A strict-correlation bound on the ground state of three electrons hopping on 10 sites of a triangular lattice

A finite lattice model has three spin-polarized electrons, at most one per site. Along two unit vectors at 60°, the sites are A (2,0), B (1,1), C (2,1), D (3,1), E (1,2), F (2,2), G (0,3), H (1,3), J (2,3), K (1,4):

   A
  B C D
   E F
  G H J
     K

The Coulomb pair energy 60/r is rounded to w = 60, 35, 30, 23, 20, 17 at squared distances r² = 1, 3, 4, 7, 9, 13. An attraction −w to each of E and F (−90 on the site itself) gives the rounded site energies v = A −65, B −95, C −120, D −95, E −150, F −150, G −95, H −120, J −95, K −65. With n_i counting the particles on site i, the Hamiltonian is Ĥ = T + Σ v_i n_i + W, where W is the total repulsion and T hops with amplitude −t = −20 along the bonds AB, AC, BC, BE, CD, CE, CF, DF, EF, EG, EH, FH, FJ, GH, HJ, HK, JK. E₀ is its lowest eigenvalue.

Bounds are rounded outwards (lower ones down, upper ones up). Gaps come from the printed numbers.

The pair energies are
   B  C  D  E  F  G  H  J  K
A 60 60 35 35 30 23 23 20 17
B    60 30 60 35 35 30 23 20
C       60 60 60 30 35 30 23
D          35 60 23 30 35 23
E             60 60 60 35 30
F                35 60 60 35
G                   60 30 35
H                      60 60
J                         60

Upper bounds. Without hopping, a best configuration (list of occupied sites) is AEF, with repulsion 35 + 30 + 60 = 125 and site energy −365, so E₀ ≤ −240. A trial vector from diagonalizing 120 states gives E₀ ≤ −361.49, with ⟨n⟩ = A 0.11, B 0.26, C 0.37, D 0.26, E 0.50, F 0.50, G 0.26, H 0.37, J 0.26, K 0.11. Gaps are relative to the 121.49 that hopping gains.

Lower bounds. For any potential u, Ĥ = (T + Σ (v_i + u_i) n_i) + (W − Σ u_i n_i). The first part describes free fermions, and is at least the sum of its lowest filled levels, which are rounded down here. The second is classical, and is at least its minimum over the 120 configurations.
1. Take u = 0. The filled levels sum to −207.19 − 148.19 − 144.11 = −499.49. The classical minimum is 73, at AGJ (tied with BDK). So E₀ ≥ −426.49 (gap 54%).
2. Take u = −v, which leaves bare hopping. The filled levels sum to −77.38 − 43.91 − 21.30 = −142.59. The classical minimum is 125 − 365 = −240, at AEF (tied with 11 others). So E₀ ≥ −382.59 (gap 17%).
3. Take the mean field of the trial occupations, Σ_{j≠i} w_ij ⟨n_j⟩, rounded and shifted: u = (0, 11, 28, 9, 30, 30, 9, 28, 11, 0). The filled levels sum to −180.77 − 128.32 − 121.32 = −430.41. The classical minimum is 90 − 48 = 42, at BDH (tied with CGJ). So E₀ ≥ −388.41 (gap 22%).
4. Maximize over u, which is Kohn–Sham theory with the strictly correlated functional, and round: u = (0, 17, 37, 17, 52, 52, 17, 37, 17, 0). The filled levels sum to −165.31 − 121.21 − 106.62 = −393.14. The classical minimum is 88 − 69 = 19, at AFG (tied with 9 others). So E₀ ≥ −374.14 (gap 10%).

Before u is rounded, mixtures of the free ground states and of the classical minima share one density, A 0.11, B 0.26, C 0.38, D 0.27, E 0.48, F 0.48, G 0.27, H 0.38, J 0.26, K 0.11 (uncertified). The determinant of the filled levels is itself a trial state, with energy at most −359.6. The gap of 12.65 has two sources: the trial vector lies 1.55 above step 4's sum of levels and 11.10 above its classical minimum. Eight of the vector's likeliest configurations are
configuration | repulsion W | Σu | W − Σu above its minimum | probability
BFH | 35 + 30 + 60 = 125 | 106 | 0 | 0.053
CEJ | 60 + 30 + 35 = 125 | 106 | 0 | 0.053
CEF | 60 + 60 + 60 = 180 | 141 | 20 | 0.051
EFH | 60 + 60 + 60 = 180 | 141 | 20 | 0.051
CFG | 60 + 30 + 35 = 125 | 106 | 0 | 0.043
DEH | 35 + 30 + 60 = 125 | 106 | 0 | 0.043
BFG | 35 + 35 + 35 = 105 | 86 | 0 | 0.036
DEJ | 35 + 35 + 35 = 105 | 86 | 0 | 0.036

Changing the hopping, with u optimized anew and each gap relative to that hopping's gain:
t | E₀ ≥, with u = 0 | E₀ ≥, best u | E₀ ≤ | gap
1 | −347.4 | −246.59 | −243.80 | 73%
3 | −349.8 | −259.76 | −253.56 | 46%
10 | −372.9 | −305.96 | −295.01 | 20%
20 | −426.5 | −374.14 | −361.49 | 10%
30 | −489.6 | −444.17 | −430.63 | 7.1%
100 | −975.9 | −941.21 | −926.11 | 2.2%